N-representability conditions beyond T1 and T2: 7 electrons in 6 orbitals of the radical cation of propadienone with its C3–O bond stretched to 2.60 Å

C₃H₂O⁺, the radical cation of propadienone (SMILES C=C=C=O, with its heavy atoms numbered from the left), with its C3–O bond stretched from 1.13 to 2.60 Å. It lies in the yz plane. Bond lengths in Å: C2–C3 1.31. We keep 7 electrons in 6 localized ROHF/cc-pVDZ orbitals of the doublet, and freeze the other 20. Filled in the mean field: 1 = σ(C3–O), 2 = px(O), 3 = πy(C2–C3). Half filled: 4 = py(O). Empty: 5 = σ*(C3–O), 6 = πy*(C2–C3).

H = Σ h_pq E_pq + ½ Σ (pq|rs)(E_pq E_rs − δ_qr E_ps), where E_pq = a_p†a_q + b_p†b_q, and a and b annihilate up and down electrons. Our bounds are for this finite model, defined by these rounded integrals, with h_pq = h_qp, (pq|rs) = (qp|rs) = (rs|pq) and all others zero. All energies are in millihartree.
h11 = −2985, h22 = −3529, h33 = −2289, h44 = −3556, h55 = −3326, h66 = −1879, h15 = 301, h34 = −34, h36 = 299, h46 = −21
(11|11) = 509, (11|22) = 348, (11|33) = 357, (11|44) = 350, (11|55) = 429, (11|66) = 346, (22|22) = 846, (22|33) = 167, (22|44) = 772, (22|55) = 618, (22|66) = 161, (33|33) = 476, (33|44) = 167, (33|55) = 247, (33|66) = 474, (44|44) = 872, (44|55) = 626, (44|66) = 162, (55|55) = 600, (55|66) = 241, (66|66) = 514
(12|12) = 9, (13|13) = 30, (14|14) = 9, (15|15) = 167, (16|16) = 34, (24|24) = 43, (25|25) = 32, (34|34) = 1, (35|35) = 8, (36|36) = 135, (45|45) = 32, (56|56) = 11
(11|15) = 83, (11|36) = −110, (11|46) = 3, (22|15) = −201, (22|34) = 14, (22|36) = −30, (22|46) = 8, (33|15) = 106, (33|34) = −9, (33|36) = −19, (33|46) = −1, (44|15) = −205, (44|34) = 16, (44|36) = −31, (44|46) = 9, (55|15) = −114, (55|34) = 9, (55|36) = −60, (55|46) = 6, (66|15) = 104, (66|34) = −9, (66|36) = 27, (66|46) = −3
(12|25) = −16, (13|14) = 1, (13|16) = −31, (13|35) = 14, (13|45) = −2, (13|56) = −17, (14|45) = −17, (15|34) = −7, (15|36) = −45, (15|46) = −2, (16|35) = −15, (16|45) = 1, (16|56) = 19, (23|24) = 1, (24|26) = 1, (34|36) = −1, (35|56) = −8, (36|46) = −4, (45|56) = 1

We want a narrow window on the energy E of the lowest doublet. What should we reach for if even the three-index conditions T1 and T2 aren't enough? The variational 2-RDM (two-electron reduced density matrix) lower bound, or bootstrap, is a semidefinite program. Its unknowns are the one- and two-body moments (expectation values), and it minimizes ⟨H⟩ under conditions that the true state meets. The moments that it finds, the minimizer, need not be those of any state. They can be taken real, and averaged over spin rotations and the changes of orbitals' signs that leave H unchanged. For an open shell, averaging over rotations makes the program smaller but the bound weaker. We start with the sum rules ⟨N⟩ = 7, ⟨E_pq N⟩ = 7⟨E_pq⟩ and ⟨S²⟩ = ¾, and with ⟨O†O⟩ ≥ 0 for every O that removes two electrons (the P condition), adds two (Q) or moves one (G). Once we have added the three-index conditions, we set a target for the gap. At each step we try several further conditions, and keep the cheapest that meets the target, or else the cheapest that gains at least half as much as the best.

For orbital 1, say, n1 = E11, m1 = 2 − n1, q1 = n1 − 1, S1 is its spin, and z1, s1 and d1 project on zero, single and double occupation. A configuration lists the number of electrons in each orbital. The upper bound comes from a trial state, here the lowest doublet eigenvector, at −13509.048. Its main configurations, with their weights rounded down, are 212110 53.0%, 112120 41.8%, 111121 1.5%, 210112 1.4%, 110122 1.1%, 211111 0.88%. Numbers are computed in floating point unless they are called proved. Proved bounds are rounded outwards. Unproved energies and gains can be off by 1 in their last digit, as we round them so that they add up. Working uses the printed numbers, an expectation value given without working uses the unrounded moments, and a 0 may be a small number rounded.

P, Q and G give −13552.098, which leaves a gap of 43.050. We show a few of the moments, rounded, in units of 10⁻³. We mostly pick ones that differ a lot from the trial state's, or that a test below depends on.
moment | meaning | trial state | minimizer
d6 | πy*(C2–C3) doubly occupied | 26 | 46
q2 | excess electrons in px(O) | 0 | 527
s2 | px(O) singly occupied | 1000 | 463
m1n6 | holes in σ(C3–O) times electrons in πy*(C2–C3) | 39 | 121
m3n6 | holes in πy(C2–C3) times electrons in πy*(C2–C3) | 129 | 204
S1·S6 | spin correlation of σ(C3–O) and πy*(C2–C3) | −1 | 17
E51² | a pair from σ(C3–O) to σ*(C3–O) | 0 | −255
Against the trial state, the minimizer changes the terms of H that move no electrons by +0.73. Among the others, it saves most on moving a pair from σ(C3–O) to σ*(C3–O) (−42.61).

Erdahl's T1 condition is ⟨O†O + OO†⟩ ≥ 0 for any sum O of products of three annihilators. The three-body terms cancel. T2 is like T1, but for products of a creator followed by two annihilators. The negative eigenvalues of the whole T1 matrix, over spin orbitals, add up to −552 in those units, with most weight on products of the orbitals 136 (33%), 356 (10%), 346 (9%) and 146 (8%). Those of T2 add up to −1798, led by 1†14 (8%), 3†35 (7%), 1†15 (6%) and 5†36 (6%).

To find the numbered tests, we scan thousands of simple inequalities at the minimizer, and pick a few that it breaks, favouring short ones with a large estimated gain. For contrast, we sometimes add one that it meets.

(1) The spin of σ(C3–O) can couple to πy*(C2–C3) only while that holds one electron, and S1·S6 is −¾ in a singlet and ¼ in a triplet. So S1·S6 ≤ ¼ s6.
⟨¼ s6 − S1·S6⟩ = ¼(11) − 17 = −14.25, which is impossible. The trial state gives 6.8.

(2) An odd number of electrons in σ(C3–O), πy(C2–C3) and πy*(C2–C3) leaves a net spin. With Y = m1 + m3 − n6 − 1 and T = S1 + S3 − S6, Y + 2Tz is odd, so its square is at least 1, and averaging over rotations gives 3Y² + 4T² ≥ 3.
⟨Y²⟩ = ⟨1 − m1 − m3 + 3 n6 + 2 z1 + 2 z3 + 2 d6 + 2 m1m3 − 2 m1n6 − 2 m3n6⟩ = 1000 − 263 − 348 + 3(104) + 2(72) + 2(43) + 2(46) + 2(73) − 2(121) − 2(204) = 519
⟨T²⟩ = ⟨¾ s1 + ¾ s3 + ¾ s6 + 2 S1·S3 − 2 S1·S6 − 2 S3·S6⟩ = ¾(120) + ¾(263) + ¾(11) + 2(−29) − 2(17) − 2(−1) = 205.5
⟨3Y² + 4T² − 3⟩ = 3(519) + 4(205.5) − 3000 = −621, which is impossible. The trial state gives 38.

T2′ extends T2 by letting each of its two squares add its own single annihilators, on any of the same orbitals, to O.
Adding all of T1, which costs 2695, leaves 21.330. Adding all of T2′ as well, which costs 30201, leaves 3.642.

Step 1. Together they give −13512.690, which leaves a gap of 3.642. We set a target of 0.2. The unit is now 10⁻⁴.
moment | meaning | trial state | minimizer
q2 | excess electrons in px(O) | 0 | 1664
s2 | px(O) singly occupied | 10000 | 8315
S2·S3 | spin correlation of px(O) and πy(C2–C3) | −31 | −521
S3·S4 | spin correlation of πy(C2–C3) and py(O) | −32 | −447
E51² | a pair from σ(C3–O) to σ*(C3–O) | 0 | −994
Against the trial state, the minimizer changes the terms of H that move no electrons by +14.28. Among the others, it saves most on moving a pair from σ(C3–O) to σ*(C3–O) (−16.60).

(3) Let T = S3 + S6, the spin of πy(C2–C3) and πy*(C2–C3), and R = S − T. They must couple to spin ½, so T·S = ½(S² + T² − R²) is 0 if T² = 0, and otherwise has these ranges: T² = ¾, −¼ to ¾; T² = 2, −½ to 1. So T² + 3 T·S ≥ 0.
⟨T²⟩ = ⟨¾ s3 + ¾ s6 + 2 S3·S6⟩ = ¾(1182) + ¾(471) + 2(19) ≈ 1278
⟨T·R⟩ = ⟨S1·S3 + S2·S3 + S3·S4 + S3·S5 + S1·S6 + S2·S6 + S4·S6 + S5·S6⟩ = −153 + (−521) + (−447) + (−366) + (−35) + (−185) + (−158) + (−259) = −2124
With T·S = T² + T·R, ⟨T² + 3 T·S⟩ = ⟨4 T² + 3 T·R⟩ = 4(1278) + 3(−2124) = −1260, which is impossible. The trial state gives 209.

(4) Let F be the part of H on px(O), πy(C2–C3) and py(O), with the mean field of electrons outside (2 in orbital 1, 1 in orbital 5), which makes h22 = −2240, h33 = −1362, h44 = −2255, h23 = 0, h24 = 0 and h34 = −26.
Diagonalizing it for each number of electrons and spin that can occur there, and rounding down to eighths, shows that F is at least: (0, 0) 0, (1, ½) −2255.875, (2, 0) −3680.5, (2, 1) −3766.625, (3, ½) −4794.75, (3, 3/2) −4795, (4, 0) −5263.375, (4, 1) −5347.25, (5, ½) −5635.125, (6, 0) −5184.
With X = n2 + n3 + n4 − 4 and T = S2 + S3 + S4, it follows that F ≥ L = −5263.625 − 420 X + 80 X² − 42 T². This is a subsystem constraint.
As plain numbers, the minimizer has ⟨F⟩ = −5340.42, ⟨X⟩ = 0.0894, ⟨X²⟩ = 0.2711 and ⟨T²⟩ = 1.5434, so ⟨F − L⟩ = −5340.42 + 5263.625 + 420(0.0894) − 80(0.2711) + 42(1.5434) ≈ 3.89, so it holds. The trial state gives 13.22.

(5) While πy(C2–C3) holds one electron, the other orbitals have spin 0 or 1, to make ½ in all. Then S3·S = ½(S² + S3² − (S − S3)²) is ¾ or −¼. So S3·S ≥ −¼ s3.
⟨S3·S⟩ = ⟨¾ s3 + S1·S3 + S2·S3 + S3·S4 + S3·S5 + S3·S6⟩ = ¾(1182) + (−153) + (−521) + (−447) + (−366) + 19 = −581.5
⟨¼ s3 + S3·S⟩ = ¼(1182) + (−581.5) = −286, which is impossible. The trial state gives 45.

We can ask that a few orbitals have a positive reduced density matrix, with only the electron numbers and spins that the other orbitals can complete. Its higher moments are new unknowns, shared with any other condition on those orbitals. Three-positivity is ⟨O†O⟩ ≥ 0 for every O with terms of degree one and three, with the three-body moments as new unknowns.
A condition's cost is its number of Lagrange multipliers: one for an equation or inequality, and r(r + 1)/2 for each spin block with r rows, which makes 2034 for P, Q and G. Its least eigenvalue is that of its matrix at the current minimizer, in the moments' units, with a row for each distinct product of operators. Its gain is the rise in the bound when we add it and solve again. A density matrix has a row for each allowed state. Higher moments are chosen to make the least eigenvalue as large as possible, even where kept conditions share them.
To search for good orbitals for a type and size of condition, we find its least eigenvalue on up to 20 sets, and try those where it is lowest. Other candidates may just take the orbitals of a numbered test.
condition | cost | least eigenvalue | gain
(3) alone | 1 | – | 0.919
(5) for every choice of orbitals | 6 | – | 1.004
density matrix of {2,4,5} | 104 | −6.4 | 0.130
density matrix of {1,2,4,5} | 846 | −3.3 | 2.784
density matrix of {1,3,5,6} | 846 | −3.3 | 3.135
density matrix of {2,3,4,5} | 846 | −2.8 | 0.165
density matrices of all triples | 2080 | −6.4 | 0.776
three-positivity on {1,3,5,6} | 5732 | −23 | 2.839
three-positivity on {1,2,3,5,6} | 21330 | −23 | 2.884
three-positivity on {1,3,4,5,6} | 21330 | −35 | 3.228
We keep the density matrix of {1,3,5,6}, and the gap falls to 0.507.

Step 2.
moment | meaning | trial state | minimizer
q2 | excess electrons in px(O) | 0 | 192
s2 | px(O) singly occupied | 10000 | 9805
S2·S3 | spin correlation of px(O) and πy(C2–C3) | −31 | −94
S2·S6 | spin correlation of px(O) and πy*(C2–C3) | −107 | −137
E51² | a pair from σ(C3–O) to σ*(C3–O) | 0 | −141

(6) While πy*(C2–C3) holds one electron, the other orbitals have spin 0 or 1, to make ½ in all. Then S6·S = ½(S² + S6² − (S − S6)²) is ¾ or −¼. So S6·S ≥ −¼ s6.
⟨S6·S⟩ = ⟨¾ s6 + S1·S6 + S2·S6 + S3·S6 + S4·S6 + S5·S6⟩ = ¾(251) + (−8) + (−137) + 28 + (−114) + (−44) ≈ −87
⟨¼ s6 + S6·S⟩ = ¼(251) + (−87) = −24.25, which is impossible. The trial state gives 5. Mixing in 24.25/29.25 ≈ 83% of the trial state would repair it, so alone it can close at most that much of the gap.

(7) Let T = S1 + S3, the spin of σ(C3–O) and πy(C2–C3), and R = S − T. They must couple to spin ½, so T·S = ½(S² + T² − R²) is 0 if T² = 0, and otherwise has these ranges: T² = ¾, −¼ to ¾; T² = 2, −½ to 1. So T² + 3 T·S ≥ 0.
⟨T²⟩ = ⟨¾ s1 + ¾ s3 + 2 S1·S3⟩ = ¾(4343) + ¾(285) + 2(−120) = 3231
⟨T·R⟩ = ⟨S1·S2 + S1·S4 + S1·S5 + S1·S6 + S2·S3 + S3·S4 + S3·S5 + S3·S6⟩ = −2011 + (−2144) + (−6) + (−8) + (−94) + (−61) + (−46) + 28 = −4342
With T·S = T² + T·R, ⟨T² + 3 T·S⟩ = ⟨4 T² + 3 T·R⟩ = 4(3231) + 3(−4342) = −102, which is impossible. The trial state gives 31. So alone it can close at most 102/133 ≈ 77% of the gap.

The Brillouin conditions are ⟨[H, E_pq]⟩ = 0, which holds in any eigenstate.
condition | cost | least eigenvalue | gain
(7) alone | 1 | – | 0.049
(6) alone | 1 | – | 0.043
Brillouin conditions | 15 | – | 0.064
density matrix of {2,4,5} | 104 | −0.14 | 0.011
density matrix of {1,2,3,4} | 846 | −0.14 | 0.041
density matrix of {1,2,4,5} | 846 | −0.10 | 0.022
density matrix of {2,3,4,6} | 846 | −0.47 | 0.142
three-positivity on {2,3,4,6} | 5732 | −0.39 | 0.006
three-positivity on {1,2,3,4,5} | 21330 | −3.5 | 0.138
three-positivity on {1,3,4,5,6} | 21330 | −7.6 | 0.229
The last addition has cut the gain of the density matrix of {1,2,4,5} from 2.784 to 0.022. We keep the density matrix of {2,3,4,6}, and the gap falls to 0.365.

Step 3.
moment | meaning | trial state | minimizer
q2 | excess electrons in px(O) | 0 | 92
s2 | px(O) singly occupied | 10000 | 9907
s4 | py(O) singly occupied | 9997 | 9909
E51² | a pair from σ(C3–O) to σ*(C3–O) | 0 | −85
E51E63 | electrons from σ(C3–O) to σ*(C3–O) and from πy(C2–C3) to πy*(C2–C3) | 559 | 587

condition | cost | least eigenvalue | gain
density matrix of {2,4,5} | 104 | −0.08 | 0.004
density matrix of {1,2,4,5} | 846 | −0.05 | 0.007
density matrix of {1,3,4,6} | 846 | −0.05 | 0.067
density matrix of {2,3,4,5} | 846 | −0.05 | 0.012
three-positivity on {1,2,4,5} | 5732 | −0.10 | 0.001
three-positivity on {1,2,3,4,5} | 21330 | −2.7 | 0.085
three-positivity on {1,3,4,5,6} | 21330 | −5.2 | 0.182
We keep three-positivity on {1,3,4,5,6}, and the gap falls to 0.183.

These three additions cost 23022, and meet the target. Leaving out each addition in turn would lose 0.047, 0.095 and 0.182. With our additions but without T2′, the gap would be 3.898. For the member of the multiplet with Sz = S, which S₊ annihilates, instead of the average over rotations, P, Q, G, T1 and T2′ alone would leave 0.893.

For the conditions that we kept, the Lagrange multipliers write H as a constant plus terms with nonnegative expectation values (a sum-of-squares certificate, too long to print). Rounding them and the trial state, checking in exact arithmetic and rounding the result outwards proves −13509.232 ≤ E ≤ −13509.047.
Evaluating the certificate in the trial state shows where the remaining gap is, rounded so as to add up: 0.048 in Q, 0.104 in all of T2′, 0.003 in the density matrix of {1,3,5,6}, 0.006 in the density matrix of {2,3,4,6} and 0.022 in three-positivity on {1,3,4,5,6}. The other conditions have under 0.001 each.